Order of two Bloch levels at X in a face-centred cubic lattice with space group F4̄3m

A particle in the infinite continuum has H = −∇² + V, with

V = C₁ + 0.5 C₂
C₁ = sin x sin y sin z
C₂ = sin 2x sin 2y sin 2z

Lengths are in units of a/2π and energies of (2πħ/a)²/2m, for a cube of side a. Reciprocal vectors G = (h, j, l) have integer entries that are all even or all odd, and |G|² = h² + j² + l².

At Bloch vector k = (1, 0, 0), sector A is even under (x, y, z) → (−x, −z, y) and (−x, y, −z). Sector B is even under (x, −z, −y), and odd under (−x, −y, z). Bound their lowest levels, E_A and E_B, and Δ = E_B − E_A.

Bounds are rounded outwards (lower ones down, upper ones up). Percentages and bounds on Δ come from the printed numbers.

Term by term V ≥ −(1×1 + 0.5×1) = −1.5, and subdividing the cell proves V ≥ v = −1.01.

Sector A has symmetrized waves of kinetic energy 1, 2, 5, …, of which 15 are needed.

function | kinetic energy t | mean square
f₁ = cos x | 1 | 1/2
f₂ = cos y cos z | 2 | 1/4
f₃ = cos x cos 2y + cos x cos 2z | 5 | 1/2
f₄ = sin 2x sin y sin z | 6 | 1/8
f₅ = cos 3x | 9 | 1/2
f₆ = cos x cos 2y cos 2z | 9 | 1/8
f₇ = sin x sin 2y sin 2z | 9 | 1/8
f₈ = cos 3y cos z + cos y cos 3z | 10 | 1/2
f₉ = cos 3x cos 2y + cos 3x cos 2z | 13 | 1/2
f₁₀ = cos 3x cos 2y cos 2z | 17 | 1/8
f₁₁ = sin 3x sin 2y sin 2z | 17 | 1/8
f₁₂ = cos 4x cos y cos z | 18 | 1/8
f₁₃ = cos 3y cos 3z | 18 | 1/4
f₁₄ = cos 4x cos 3y cos z + cos 4x cos y cos 3z | 26 | 1/4
f₁₅ = cos 4x cos 3y cos 3z | 34 | 1/8

C₁f₁ = (1/2) f₄
C₂f₁ = (1/2) f₇ + (1/2) f₁₁
Vf₁ = 0.5 f₄ + 0.25 f₇ + 0.25 f₁₁
C₁f₄ = (1/8) f₁ − (1/8) f₃ − (1/8) f₅ + (1/8) f₆ + (1/8) f₉ − (1/8) f₁₀
C₂f₄ = (1/8) f₂ − (1/8) f₈ − (1/8) f₁₂ + (1/8) f₁₃ + (1/8) f₁₄ − (1/8) f₁₅
Vf₄ = 0.125 f₁ + 0.0625 f₂ − 0.125 f₃ − 0.125 f₅ + 0.125 f₆ − 0.0625 f₈ + 0.125 f₉ − 0.125 f₁₀ − 0.0625 f₁₂ + 0.0625 f₁₃ + 0.0625 f₁₄ − 0.0625 f₁₅

So f₁ has energy θ = 1, and squared couplings (after normalization) w₄ = 0.5²/4 = 0.0625, w₇ = 0.25²/4 = 0.015625 and w₁₁ = 0.25²/4 = 0.015625. Orthogonal to f₁ and f₄, H ≥ t + v ≥ 2 − 1.01 = 0.99. So E = 0.9813 is a lower bound if the Schur complement of H − E on f₁ and f₄ is nonnegative. Each other function lowers that by at most the product of its couplings over t + v − E, which leaves 1/2 × [[a, b], [b, c]], with
a = 0.0187 − 0.015625/7.0087 − 0.015625/15.0087 ≥ 0.01542
c = 1.254675 − (1/512)/0.0087 − 0.015625/3.0087 − (5/256)/7.0087 − (1/256)/8.0087 − 0.015625/11.0087 − (1/256)/15.0087 − (3/1024)/16.0087 − (1/512)/24.0087 − (1/1024)/32.0087 ≥ 1.01973
b = 0.125
As a > 0 and ac ≥ b², E_A ≥ 0.9813. From above, f₁ + u f₄ has energy (1 + 0.25 u + 1.5 u²)/(1 + 0.25 u²), and u = −0.1 gives E_A ≤ 0.9876.

Sector B starts at t = 1, 2, 5, …, of which ten are needed.

function | t | mean square
g₁ = sin x | 1 | 1/2
g₂ = sin y sin z | 2 | 1/4
g₃ = sin x cos 2y + sin x cos 2z | 5 | 1/2
g₄ = cos 2x sin y sin z | 6 | 1/8
g₅ = sin 2x cos y cos z | 6 | 1/8
g₆ = cos x sin 2y sin 2z | 9 | 1/8
g₇ = sin x cos 2y cos 2z | 9 | 1/8
g₈ = sin 2x cos 3y cos z + sin 2x cos y cos 3z | 14 | 1/4
g₉ = cos 3x sin 2y sin 2z | 17 | 1/8
g₁₀ = sin 2x cos 3y cos 3z | 22 | 1/8

C₁g₁ = (1/2) g₂ − (1/2) g₄
C₂g₁ = (1/2) g₆ − (1/2) g₉
Vg₁ = 0.5 g₂ − 0.5 g₄ + 0.25 g₆ − 0.25 g₉
C₁g₂ = (1/4) g₁ − (1/4) g₃ + (1/4) g₇
C₂g₂ = (1/4) g₅ − (1/4) g₈ + (1/4) g₁₀
Vg₂ = 0.25 g₁ − 0.25 g₃ + 0.125 g₅ + 0.25 g₇ − 0.125 g₈ + 0.125 g₁₀

Here θ = 1, and w₂ = 0.5²/2 = 0.125, w₄ = 0.5²/4 = 0.0625, w₆ = 0.25²/4 = 0.015625 and w₉ = 0.25²/4 = 0.015625. Keeping g₁ and g₂, with E = 0.866 below 5 − 1.01:
a = 0.134 − 0.0625/4.124 − 0.015625/7.124 − 0.015625/15.124 ≥ 0.1156
c = 0.567 − 0.0625/3.124 − (1/256)/4.124 − 0.015625/7.124 − 0.0078125/12.124 − (1/256)/20.124 ≥ 0.543
b = 0.25
As a > 0 and ac ≥ b², E_B ≥ 0.866. From above, g₁ + u g₂ has energy (1 + 0.5 u + u²)/(1 + 0.5 u²), and u = −0.45 gives E_B ≤ 0.888.

So far −0.1216 ≤ Δ ≤ −0.0933, which already puts B lower. Now let P project on a sector's n functions of least kinetic energy, listed above or not. Ritz's upper bound ignores the rest. Schur's lower bound keeps the couplings to them, but lowers V to −1.01 among them. Aronszajn's lowers W = V + 1.01 ≥ 0 to WP(PWP)⁻¹PW, and also bounds the second level, which Temple's inequality needs.

sector | n | Ritz (upper) | Schur | Aronszajn | Temple | (upper − best lower)/splitting | time
A | 1 | 1.000 | 0.981 | 0.981 | no bound | 17% | 4 ms
A | 3 | 1.000 | 0.981 | 0.981 | 0.905 | 17% | 4 ms
A | 8 | 0.9855 | 0.9843 | 0.9843 | 0.9695 | 1.0% | 5 ms
A | 18 | 0.9844606 | 0.9844581 | 0.9844581 | 0.9843986 | 0.0022% | 5 ms
A | 40 | 0.98445830 | 0.98445823 | 0.98445823 | 0.98445608 | 6.1×10⁻⁵% | 8 ms
B | 1 | 1.00 | 0.63 | 0.69 | 0.45 | 270% | 4 ms
B | 3 | 0.885 | 0.866 | 0.867 | 0.805 | 16% | 4 ms
B | 8 | 0.8708 | 0.8695 | 0.8695 | 0.8563 | 1.1% | 4 ms
B | 18 | 0.869694 | 0.869645 | 0.869645 | 0.868877 | 0.043% | 5 ms
B | 40 | 0.86964771 | 0.86964763 | 0.86964763 | 0.86964552 | 7.0×10⁻⁵% | 8 ms

Hence −0.11481067 ≤ Δ ≤ −0.11481052, and B is lower. Among all the levels at this k (uncertified), E_A is band 2 and E_B is band 1.

First-order perturbation theory gives Δ = 0, missing the splitting. Second order gives 1 − 0.0625/5 − 0.015625/8 − 0.015625/16 ≈ 0.9845703 for A, which is provably too high, by about 0.098% of |Δ|. For B it gives 1 − 0.125/1 − 0.0625/5 − 0.015625/8 − 0.015625/16 ≈ 0.8595703, which is provably too low, by about 8.8% of |Δ|.

Against E_B ≈ 0.8696476 (from a more precise calculation), at n = 8 the Ritz value, 0.8707407, is 0.0010931 too high and the Schur bound, 0.8695856, is 0.0000620 too low. The omitted part of the state has mean kinetic energy 17 and mean potential −0.2 (uncertified), where the bound assumes −1.01. Giving every omitted function the least of their kinetic energies, 10, makes the Schur bound 0.8686282, which multiplies its error by 16. Using the floor −1.5 instead makes the Schur bound 0.8695456, which multiplies its error by 1.6.